Frustrating spins 3/2 on a 7-site fragment of the face-centred cubic lattice

All 7 sites have spin s = 3/2. H = Σ J Sᵢ·Sⱼ over 13 bonds:
J = 4 on 1–5, 2–5, 3–6, 4–6
J = 1 on 3–5, 4–5, 5–7, 6–7
J = x on 1–2, 1–3, 2–4, 3–4, 5–6
As x rises from 0, bound the first point x* at which the ground state's total spin changes.

Bounds are rounded outwards (lower ones down, upper ones up), and the intercepts and slopes of the states' lines are rounded up. Percentages come from the printed bounds.

Write H = A + xB. For x ≤ 0, Lieb–Mattis applies to the sublattices {1,2,3,4,7} and {5,6}, of spins 5×3/2 = 15/2 and 2×3/2 = 3, so S = 9/2. Let E be the lowest energy with S = 9/2, and F that of the other 10 sectors. Certified diagonalization (0.1 s) gives, at x = 0:
S | multiplets | energy ≥ | slope ⟨B⟩ ≤
1/2 | 210 | −45.072 | 4.167
3/2 | 364 | −47.153 | 8.649
5/2 | 426 | −49.333 | 8.432
7/2 | 400 | −51.934 | 8.809
9/2 | 315 | −54.747 | 10.062
11/2 | 210 | −43.743 | 9.935
13/2 | 119 | −30.243 | 10.346
15/2 | 56 | −14.683 | 10.431
The 3 sectors left out have energy ≥ 3.124.

Split B into solvable pieces, with S(…) summing spins:
  S(1,4)·S(2,3) ≥ −3×(3 + 1) = −12
  S₅·S₆ ≥ −(3/2)×(3/2 + 1) = −3.75
So B ≥ −12 − 3.75 = −15.75. By Weyl, F ≥ −51.934 − 15.75x while E's state at x = 0 gives E ≤ −54.746 + 10.062x, so x* ≥ 2.812/25.812 ≥ 0.108.

E and F are concave, so they lie above their chords and below their states' lines ⟨A⟩ + x⟨B⟩. The spin holds while one of E's lines is under F's chords, and has changed once one of F's lines is under E's chords. A coarse scan first finds the spin changed at x = 1, so start there.
x = 1: E ≥ −45.373 with line −53.684 + 8.312x, and F ≥ −47.157 (S = 5/2) with line −47.098 − 0.057x.
  −54.746 + 10.062x minus F's chord is −2.812 at 0 and 2.473 at 1, so x* ≥ 1×2.812/5.285 ≥ 0.53.
  −47.098 − 0.057x minus E's chord is 7.649 at 0 and −1.782 at 1, so x* ≤ 1×7.649/9.431 ≤ 0.82.
x = 0.7: E ≥ −47.992 with line −54.358 + 9.096x, and F ≥ −47.798 (S = 7/2) with line −50.968 + 4.531x.
  [0, 0.7] is safe: at worst, at 0.7, −47.990 < −47.798.
  −54.358 + 9.096x minus F's chord is −0.1928 at 0.7 and 1.895 at 1, so x* ≥ 0.7 + 0.3×0.1928/2.0878 ≥ 0.727.
  −50.968 + 4.531x minus E's chord is 0.1957 at 0.7 and −1.064 at 1, so x* ≤ 0.7 + 0.3×0.1957/1.2597 ≤ 0.747.
x = 0.76: E ≥ −47.4499 with line −54.2624 + 8.964x, and F ≥ −47.5309 (S = 7/2) with line −50.8373 + 4.3508x.
  −54.2624 + 8.964x minus F's chord is −0.1896 at 0.7 and 0.08114 at 0.76, so x* ≥ 0.7 + 0.06×0.1896/0.27074 ≥ 0.7420.
  −50.8373 + 4.3508x minus E's chord is 0.20026 at 0.7 and −0.080792 at 0.76, so x* ≤ 0.7 + 0.06×0.20026/0.281052 ≤ 0.7428.

So 0.7420 ≤ x* ≤ 0.7428. The width is 0.11% of the lower end, and Weyl's bound reached 15% of that end. To first order in x, S = 1/2 would cross at (−45.072 + 54.747)/(10.062 − 4.167) ≈ 1.64. Classical spins start to cant near 0.724. Further diagonalization finds a ground state with S = 7/2 at x = 0.745; S = 5/2 at x = 1; S = 3/2 at x = 1.5, 2, 3, 5 and 10.